Building Bazley's bound for ¹Σ⁺, ³Σ⁺ and ³Π in NeHe¹⁰⁺ at R = 0.5 bohr

Two electrons move in the continuum around fixed nuclei: Ne and He are a distance R apart, where R = 0.5. In atomic units Ĥ = h₁ + h₂ + 1/r₁₂, with h = −∇²/2 − 10/r_Ne − 2/r_He. Energies omit the nuclear repulsion, 20/0.5 = 40. The point group is C∞v, of whose rotations about the z axis only multiples of 45° are used to sort the states. In each of the sectors ¹Σ⁺ (totally symmetric), ³Σ⁺ and ³Π (transforming like x), the levels are E₀ ≤ E₁ ≤ …, with each multiplet counted once. Which configurations carry the lower bound on E₀?

Bounds are rounded outwards (lower ones down, upper ones up). Gaps and percentages come from the printed numbers.

The states of h below −6.2 are counted by the eigenvalues above 1 of its Birman–Schwinger kernel. Expanding that in 1300 Sturmians, with a bound on the rest, shows that eigenvalue number 15 is at most 0.886, so there are only 14: 6×σ + 3×π + δ. Gaussian orbitals |i⟩ approximate those, and 6×σ + 3×π + δ more, marked °, allow for correlation. Bounds on their residuals prove h ≥ Σ eᵢ|i⟩⟨i| − 6.2(1 − P), where P projects on all 28. These are the main ones used below, with their radius about the centre of charge, their mean inverse distance from each kind of centre (which shows where they sit) and their e:

orbital | √⟨r²⟩ | ⟨1/r_Ne⟩ | ⟨1/r_He⟩ | e
1σ | 0.191 | 9.99 | 2.02 | −54.020
2σ | 0.488 | 2.63 | 3.47 | −18.557
1π | 0.519 | 2.61 | 1.70 | −15.784
3σ | 0.632 | 2.59 | 1.24 | −14.922
4σ | 0.88 | 1.52 | 1.83 | −8.694
2π | 0.95 | 1.33 | 1.39 | −8.074
5σ | 1.1 | 1.23 | 1.38 | −8.056
3π | 1.2 | 1.21 | 0.93 | −7.330
6σ | 1.3 | 1.20 | 0.75 | −6.998
7σ° | 0.91 | 2.05 | 2.01 | −3.230
4π° | 0.99 | 2.00 | 1.27 | −2.483
8σ° | 0.92 | 2.24 | 2.41 | −1.855
11σ° | 0.32 | 7.35 | 2.45 | 26.350
6π° | 0.33 | 7.10 | 1.96 | 26.520
12σ° | 0.29 | 16.70 | 1.96 | 42.558

Without repulsion a configuration has its bare energy, the sum of its e. A state with an electron outside P is only known to lie above −54.020 − 6.2 = −60.220, a ceiling on every bound from these orbitals. Bazley's projection restores part of the repulsion: by Cauchy–Schwarz, 1/r₁₂ is at least the operator that is (Q r₁₂ Q)⁻¹ on a set Q of configurations and 0 elsewhere, so that replacement lowers every level. A bound is set either by an eigenvalue of the matrix inside Q or by something left outside. Q starts from the lowest configuration. Each later step adds the lowest one outside if that holds the bound down, and otherwise the one that gains most at that step. The first few give a certificate: with their bare energies D on a diagonal and a rounded matrix M ≥ Q r₁₂ Q, completing squares in D + M⁻¹ − x leaves as many negative ones as there are eigenvalues below x. That is done with the exact M⁻¹ and shown rounded, without terms under 0.0005, and rounding M and x can leave it a little below the table's row for the same configurations. The conclusions use each table's last row, and not these short certificates.

¹Σ⁺ has 12·13/2 (σ⊗σ) + 6·7/2 (π⊗π) + 2·3/2 (δ⊗δ) = 102 configurations. From above, 128 correlated Gaussians give −101.9443, which leaves 6.0957 to recover from bare (1σ)².

added to Q | its bare energy | bound set by | E₀ ≥ | recovered
(1σ)² | −54.020 − 54.020 = −108.040 | Q's matrix | −103.473 | 74.9%
1σ 12σ° | −54.020 + 42.558 = −11.462 | Q's matrix | −103.355 | 76.9%
1σ 3σ | −54.020 − 14.922 = −68.942 | Q's matrix | −103.222 | 79.0%
1σ 8σ° | −54.020 − 1.855 = −55.875 | Q's matrix | −103.141 | 80.4%
1σ 6σ | −54.020 − 6.998 = −61.018 | Q's matrix | −103.055 | 81.8%
1σ 2σ | −54.020 − 18.557 = −72.577 | Q's matrix | −102.973 | 83.1%
1σ 5σ | −54.020 − 8.056 = −62.076 | Q's matrix | −102.914 | 84.1%
all 102 |  | Q's matrix | −102.382 | 92.8%

For the first three, with x = −103.252:

rows of M | rows of M⁻¹, to four decimals | diagonal of D + M⁻¹ − x
0.220  −0.037  −0.053 | 4.8032  0.8061  0.5071 | 0.0152
−0.037  0.245  −0.039 | 0.8061  4.2623  0.3705 | 96.0523
−0.053  −0.039  0.564 | 0.5071  0.3705  1.8463 | 36.1563

The quadratic form is about 96.052(v₂ + 0.008v₁ + 0.004v₃)² + 36.155(v₃ + 0.014v₁)² + 0.0014v₁². Outside Q nothing is below 1σ 2σ at −72.577, so E₀ ≥ −103.252, against the table's −103.222.

³Σ⁺ has 12·11/2 (σ⊗σ) + 6·5/2 (π⊗π) + 2·1/2 (δ⊗δ) = 82 configurations. From above, 256 correlated Gaussians give −70.4032, which leaves 2.1738 to recover from bare 1σ 2σ.

added to Q | its bare energy | bound set by | E₀ ≥ | recovered
1σ 2σ | −54.020 − 18.557 = −72.577 | Q's matrix | −70.696 | 86.5%
1σ 5σ | −54.020 − 8.056 = −62.076 | Q's matrix | −70.655 | 88.4%
1σ 7σ° | −54.020 − 3.230 = −57.250 | Q's matrix | −70.614 | 90.3%
1σ 4σ | −54.020 − 8.694 = −62.714 | Q's matrix | −70.570 | 92.3%
1σ 11σ° | −54.020 + 26.350 = −27.670 | Q's matrix | −70.554 | 93.1%
1σ 8σ° | −54.020 − 1.855 = −55.875 | Q's matrix | −70.538 | 93.8%
2σ 3σ | −18.557 − 14.922 = −33.479 | Q's matrix | −70.527 | 94.3%
all 82 |  | Q's matrix | −70.425 | 99.0%

For the first three, with x = −70.618:

rows of M | rows of M⁻¹, to four decimals | diagonal of D + M⁻¹ − x
0.532  −0.116  −0.077 | 1.9709  0.2544  0.2471 | 0.0119
−0.116  1.089  −0.196 | 0.2544  0.9926  0.2624 | 9.5346
−0.077  −0.196  0.816 | 0.2471  0.2624  1.3118 | 14.6798

The quadratic form is about 14.680(v₃ + 0.017v₁ + 0.018v₂)² + 9.530(v₂ + 0.026v₁)² + 0.0012v₁². Outside Q nothing is below 1σ 3σ at −68.942, so E₀ ≥ −70.618, against the table's −70.614.

³Π has 12·6 (σ⊗π) + 6·2 (π⊗δ) = 84 configurations. From above, 128 correlated Gaussians give −67.5254, which leaves 2.2786 to recover from bare 1σ 1π.

added to Q | its bare energy | bound set by | E₀ ≥ | recovered
1σ 1π | −54.020 − 15.784 = −69.804 | Q's matrix | −67.864 | 85.1%
1σ 3π | −54.020 − 7.330 = −61.350 | Q's matrix | −67.803 | 87.8%
1σ 4π° | −54.020 − 2.483 = −56.503 | Q's matrix | −67.722 | 91.4%
1σ 6π° | −54.020 + 26.520 = −27.500 | Q's matrix | −67.697 | 92.5%
1σ 2π | −54.020 − 8.074 = −62.094 | Q's matrix | −67.671 | 93.6%
1π 3σ | −15.784 − 14.922 = −30.706 | Q's matrix | −67.659 | 94.1%
3σ 6π° | −14.922 + 26.520 = 11.598 | Q's matrix | −67.654 | 94.4%
all 84 |  | Q's matrix | −67.552 | 98.8%

For the first three, with x = −67.729:

rows of M | rows of M⁻¹, to four decimals | diagonal of D + M⁻¹ − x
0.517  −0.141  −0.095 | 2.1038  0.3690  0.3749 | 0.0288
−0.141  1.127  −0.318 | 0.3690  1.0573  0.4389 | 7.4363
−0.095  −0.318  0.846 | 0.3749  0.4389  1.3891 | 12.6151

The quadratic form is about 12.615(v₃ + 0.030v₁ + 0.035v₂)² + 7.421(v₂ + 0.048v₁)² + 0.0006v₁². Outside Q nothing is below 1σ 2π at −62.094, so E₀ ≥ −67.729, against the table's −67.722.

Taking out of the full Q every configuration with an orbital of one symmetry lowers the bounds by:

orbitals | ¹Σ⁺ | ³Σ⁺ | ³Π
σ | 5.658 (to bare (1σ)²) | 2.152 (to bare 1σ 2σ) | 2.252 (to bare 1σ 1π)
π | 0.193 | 0.025 | 2.252 (to bare 1σ 1π)
δ | 0.003 | under 0.001 | 0.027

The full bounds took 7.1 s. In the vector that attains each (uncertified), the slack comes from the projected repulsion and from replacing h by e. Those two parts reach from the unrounded bound up to that vector's own true energy, and so need not add up to the gap to the Gaussians' upper bound. That gap is also given relative to the ionization energy (the ion's ground energy, from a separate trial function, less this level's upper bound: −54.016 + 101.944 = 47.928 for ¹Σ⁺, −54.016 + 70.403 = 16.387 for ³Σ⁺, −54.016 + 67.525 = 13.509 for ³Π).

sector | leading weights | true − projected repulsion | ⟨h₁ + h₂⟩ − bare | gap
¹Σ⁺ | (1σ)² 0.998, 1σ 3σ 0.00059, 1σ 2σ 0.00040 | 6.0014 − 5.5620 = 0.4394 | 0.0136 | 0.4377 (0.91%)
³Σ⁺ | 1σ 2σ 0.995, 1σ 3σ 0.0018, 1σ 5σ 0.0012 | 2.1196 − 2.1039 = 0.0157 | 0.0090 | 0.0218 (0.13%)
³Π | 1σ 1π 0.994, 1σ 3π 0.0033, 1σ 4π° 0.0014 | 2.2103 − 2.1897 = 0.0206 | 0.0105 | 0.0266 (0.20%)